Energy bounds for the spin-½ XXZ chain with period-doubling bonds

An infinite chain has spins Sₙ of length ½ (ħ = 1). A bond of type A adds 0.5 (SˣₙSˣₙ₊₁ + SʸₙSʸₙ₊₁) + 0.25 SᶻₙSᶻₙ₊₁ to H, and one of type B adds SˣₙSˣₙ₊₁ + SʸₙSʸₙ₊₁ + 0.5 SᶻₙSᶻₙ₊₁. The letters are those of the infinite word that A → AB, B → AA generates. Bound the ground-state energy per site, e.

Bounds are rounded outwards (lower ones down, upper ones up). Gaps come from the printed bounds.

The word begins ABAAABABABAAABAAABAAABAB. The letter counts transform by [[1, 2], [1, 0]], with leading eigenvalue 2, so A and B have frequencies 2/3 and 1/3. Counting longer words in the substituted ones gives theirs likewise. Share each term equally among the windows of three spins that hold it. H is the sum of the windows' operators, so e is at least the mean of their lowest levels.

bonds | frequency | operator | lowest level
AA | 1/3 | 0.25 (Sˣ₁Sˣ₂ + Sʸ₁Sʸ₂) + 0.125 Sᶻ₁Sᶻ₂ + 0.25 (Sˣ₂Sˣ₃ + Sʸ₂Sʸ₃) + 0.125 Sᶻ₂Sᶻ₃ | −(1 + √33)/32 ≈ −0.2108
AB | 1/3 | 0.25 (Sˣ₁Sˣ₂ + Sʸ₁Sʸ₂) + 0.125 Sᶻ₁Sᶻ₂ + 0.5 (Sˣ₂Sˣ₃ + Sʸ₂Sʸ₃) + 0.25 Sᶻ₂Sᶻ₃ | −0.3390
BA | 1/3 | 0.5 (Sˣ₁Sˣ₂ + Sʸ₁Sʸ₂) + 0.25 Sᶻ₁Sᶻ₂ + 0.25 (Sˣ₂Sˣ₃ + Sʸ₂Sʸ₃) + 0.125 Sᶻ₂Sᶻ₃ | −0.3390

So e ≥ −0.2963.

On four spins equal shares give −0.3102. Shares may depend on the word, if they still add up along the chain. These optimized and rounded ones do better:

bonds | frequency | operator | lowest level
AAA | 1/6 | 0.1 (Sˣ₁Sˣ₂ + Sʸ₁Sʸ₂) + 0.05 Sᶻ₁Sᶻ₂ + 0.3 (Sˣ₂Sˣ₃ + Sʸ₂Sʸ₃) + 0.15 Sᶻ₂Sᶻ₃ + 0.1 (Sˣ₃Sˣ₄ + Sʸ₃Sʸ₄) + 0.05 Sᶻ₃Sᶻ₄ | −0.2165
AAB | 1/6 | 0.1 (Sˣ₁Sˣ₂ + Sʸ₁Sʸ₂) + 0.05 Sᶻ₁Sᶻ₂ + 0.4 (Sˣ₂Sˣ₃ + Sʸ₂Sʸ₃) + 0.2 Sᶻ₂Sᶻ₃ + 0.5 (Sˣ₃Sˣ₄ + Sʸ₃Sʸ₄) + 0.25 Sᶻ₃Sᶻ₄ | −0.4330
ABA | 1/3 | 0 | 0
BAA | 1/6 | 0.5 (Sˣ₁Sˣ₂ + Sʸ₁Sʸ₂) + 0.25 Sᶻ₁Sᶻ₂ + 0.4 (Sˣ₂Sˣ₃ + Sʸ₂Sʸ₃) + 0.2 Sᶻ₂Sᶻ₃ + 0.1 (Sˣ₃Sˣ₄ + Sʸ₃Sʸ₄) + 0.05 Sᶻ₃Sᶻ₄ | −0.4330
BAB | 1/6 | 0.5 (Sˣ₁Sˣ₂ + Sʸ₁Sʸ₂) + 0.25 Sᶻ₁Sᶻ₂ + 0.5 (Sˣ₂Sˣ₃ + Sʸ₂Sʸ₃) + 0.25 Sᶻ₂Sᶻ₃ + 0.5 (Sˣ₃Sˣ₄ + Sʸ₃Sʸ₄) + 0.25 Sᶻ₃Sᶻ₄ | −0.6780

So e ≥ −0.2935.

From above, cut the chain into blocks in symmetrized ground states, so that cut bonds average to zero. For example, open blocks have ground energies −0.313 for A, −0.625 for B, −0.678 for AAA, −0.972 for AAB, −0.843 for ABA and −1.275 for BAB. Optimized cuts give e ≤ −0.260 for blocks of up to 2 spins, −0.2680 for 4, −0.2708 for 6, −0.2726 for 8, −0.2731 for 10, −0.2736 for 12 and −0.2741 for 14. With up to six, the main blocks are BAAAB (34% of the spins), AABAB (17%) and BABAA (17%). After 10 substitutions A and B become blocks of 1024 and 1024 spins that tile the chain with the frequencies of A and B. On them, matrix-product states of bond dimension 16 have energies of at most −282.85 and −282.85, so the mean energy over the mean length gives e ≤ −0.2762.

In the optimized lower bounds below, each window may pass to the next any operator on their common spins, which can beat the shares printed above. A gap is the distance to −0.2762, as a fraction of |e| ≈ 0.2762.

spins | words | equal shares | gap | optimized | gap | time
3 | 3 | −0.2963 | 7.3% | −0.2963 | 7.3% | 0.1 s
4 | 5 | −0.3102 | 12% | −0.2935 | 6.3% | 0.3 s
5 | 6 | −0.288 | 4.3% | −0.2810 | 1.7% | 0.5 s
6 | 8 | −0.293 | 6.1% | −0.2807 | 1.6% | 1 s
7 | 10 | −0.2844 | 3.0% | −0.2779 | 0.62% | 14 s

Hence −0.2779 ≤ e ≤ −0.2762. The lower bound comes from the optimized windows of seven spins in this table, by a separate certificate that is not printed.